A massless particle in a double Gaussian well: local-energy bounds for a nonlocal operator

In the continuum in three dimensions (ħ = c = 1), H = |p| + V(r), where |p| = √(−∇²) and V = −15e^(−r²) + 20e^(−4r²). Bound the lowest level E for ℓ = 0, ℓ = 1 and ℓ = 3. Gaps are relative to the binding energy.

Bounds are rounded outwards (lower ones down, upper ones up). Gaps come from the printed numbers.

Dividing out r^ℓ turns each sector into the radial problem in D = 3 + 2ℓ dimensions. The kernel of |p| is negative off the diagonal, so Barta's inequality survives: E ≥ inf L, with L = V + (|p|ψ)/ψ, for any positive ψ. Take ψ = z^h Q(z), with z = a²/(a² + r²), h = (D + 1)/2 and a polynomial Q. Since z^h is the Poisson kernel, |p| acts on it by a derivative in a, and further derivatives give |p|z^(h+j) = z^h Tⱼ(z)/a, with T₀ = 2hz − 1 and Tⱼ₊₁ = Tⱼ + [Tⱼ/2 − (1 − z)(hTⱼ + zTⱼ′)]/(h + j). For each number of terms, a is chosen anew and linear programs choose Q, which is rounded to integers, and interval arithmetic proves each infimum. The tables show L at a few radii, the Ritz upper bound from the same functions, and the gap between the two bounds.

For ℓ = 0, D = 3, and the recursion starts with T₀ = −1 + 4z, T₁ = −1/4 − 2z + 6z², T₂ = −1/8 − z/2 − 3z² + 8z³ and T₃ = −5/64 − z/4 − 3z²/4 − 4z³ + 10z⁴.
- a = 1.2 and Q = 1 give L = V + (−5 + 20z)/6 ≥ −4.9, tightest at r ≈ 0.78. This ψ has ⟨|p|⟩ = 5/4 and ⟨V⟩ ≈ −3.6155.
- a = 0.8 and Q = 8 − 7z give L = V + (−125 + 920z − 840z²)/(16Q) ≥ −4.7, tightest at r ≈ 0.79.
- a = 0.6 and Q = 9 − 21z + 13z² give L = V + (−215 + 2860z − 6600z² + 4160z³)/(24Q) ≥ −4.33, tightest at r ≈ 0.79.
- a = 0.8 and Q = 1 + 30z − 67z² + 37z³ give L = V + (−965 − 10160z + 113040z² − 218880z³ + 118400z⁴)/(256Q) ≥ −4.1, tightest at r ≈ 0.78.
- a = 0.8 and Q = 13 − 171z + 953z² − 2062z³ + 1908z⁴ − 640z⁵ give L ≥ −3.62, tightest at r ≈ 0.85.
terms | L(0.15) | L(0.5) | L(1) | L(2) | L(5) | lower | upper | gap | lower bound's time
1 | 6.06 | −2.32 | −4.02 | −0.23 | −0.65 | −4.9 | −2.365 | 74% | 6 ms
2 | 2.59 | −2.17 | −3.89 | −0.40 | −0.82 | −4.7 | −2.854 | 54% | 0.2 s
3 | 9.08 | −3.25 | −3.65 | −0.40 | −0.84 | −4.33 | −3.029 | 38% | 0.2 s
4 | 6.02 | −3.28 | −3.47 | −1.01 | −2.63 | −4.1 | −3.345 | 22% | 0.3 s
6 | 4.04 | −3.54 | −3.51 | −2.62 | −0.38 | −3.62 | −3.408 | 6.2% | 1.2 s
With up to eight terms Ritz reaches −3.413, which leaves a gap of 6.1% of the binding energy, itself about 3.41.

For ℓ = 1, D = 5, and the recursion starts with T₀ = −1 + 6z, T₁ = −1/6 − 2z + 8z², T₂ = −1/16 − 3z/8 − 3z² + 10z³ and T₃ = −1/32 − 3z/20 − 3z²/5 − 4z³ + 12z⁴.
- a = 1 and Q = 1 give L = V + (−1 + 6z) ≥ −3.8, tightest at r ≈ 0.82. This ψ has ⟨|p|⟩ = 5/2 and ⟨V⟩ ≈ −4.3831.
- a = 0.8 and Q = 8 − 7z give L = V + (−205 + 1860z − 1680z²)/(24Q) ≥ −3.56, tightest at r ≈ 0.82.
- a = 0.6 and Q = 12 − 31z + 21z² give L = V + (−1955 + 30270z − 74640z² + 50400z³)/(144Q) ≥ −3.22, tightest at r ≈ 0.83.
- a = 0.8 and Q = 1 + 18z − 44z² + 26z³ give L = V + (−165 − 1392z + 20832z² − 43520z³ + 24960z⁴)/(64Q) ≥ −3.13, tightest at r ≈ 0.80.
- a = 0.8 and Q = 20 − 268z + 1578z² − 3563z³ + 3416z⁴ − 1181z⁵ give L ≥ −2.74, tightest at r ≈ 0.51 and 0.89.
terms | L(0.15) | L(0.5) | L(1) | L(2) | L(5) | lower | upper | gap | lower bound's time
1 | 8.48 | −0.52 | −3.15 | −0.07 | −0.77 | −3.8 | −1.883 | 74% | 6 ms
2 | 4.42 | −0.62 | −3.06 | −0.16 | −0.85 | −3.56 | −2.256 | 51% | 0.2 s
3 | 15.48 | −2.47 | −2.83 | −0.23 | −0.92 | −3.22 | −2.392 | 32% | 0.3 s
4 | 12.47 | −2.55 | −2.66 | −0.65 | −2.06 | −3.13 | −2.549 | 23% | 0.3 s
6 | 7.13 | −2.72 | −2.68 | −2.12 | −0.38 | −2.74 | −2.579 | 6.2% | 1.1 s
With up to eight terms Ritz reaches −2.582, which leaves a gap of 6.1% of the binding energy, itself about 2.58.

For ℓ = 3, D = 9, and the recursion starts with T₀ = −1 + 10z, T₁ = −1/10 − 2z + 12z², T₂ = −1/40 − z/4 − 3z² + 14z³ and T₃ = −1/112 − z/14 − 3z²/7 − 4z³ + 16z⁴.
- a = 1 and Q = 1 give L = V + (−1 + 10z) ≥ −1.38, tightest at r ≈ 0.87. This ψ has ⟨|p|⟩ = 9/2 and ⟨V⟩ ≈ −4.8140.
- a = 1.5 and Q = 4 − 17z + 20z² give L = V + (−28 + 690z − 2640z² + 2800z³)/(15Q) ≥ −1.14, tightest at r ≈ 0.88.
- a = 1.2 and Q = 4 − 27z + 62z² − 38z³ give L = V + (−703 + 22740z − 138240z² + 285600z³ − 170240z⁴)/(336Q) ≥ −1.01, tightest at r ≈ 0.90 and 1.6.
- a = 1 and Q = 52 − 452z + 1519z² − 2033z³ + 951z⁴ − 20z⁵ give L ≥ −0.722, tightest at r ≈ 0.88 and 1.4.
- With two terms the search removed under 15% of the error, so no bound is listed.
terms | L(0.2) | L(0.5) | L(1) | L(2.5) | L(5) | lower | upper | gap | lower bound's time
1 | 11.25 | 2.676 | −1.152 | 0.350 | −0.615 | −1.38 | −0.3140 | 163% | 10 ms
3 | 10.27 | 2.421 | −0.988 | 1.568 | 0.306 | −1.14 | −0.5071 | 97% | 0.3 s
4 | 4.826 | 1.927 | −0.930 | 1.252 | 0.187 | −1.01 | −0.6375 | 57% | 0.3 s
6 | 16.88 | −0.397 | −0.690 | 1.253 | 0.064 | −0.722 | −0.6487 | 11% | 0.7 s
With up to eight terms Ritz reaches −0.6511, which leaves a gap of 11% of the binding energy, itself about 0.655.

The step from ℓ = 0 to ℓ = 1 is between 0.67 and 1.04.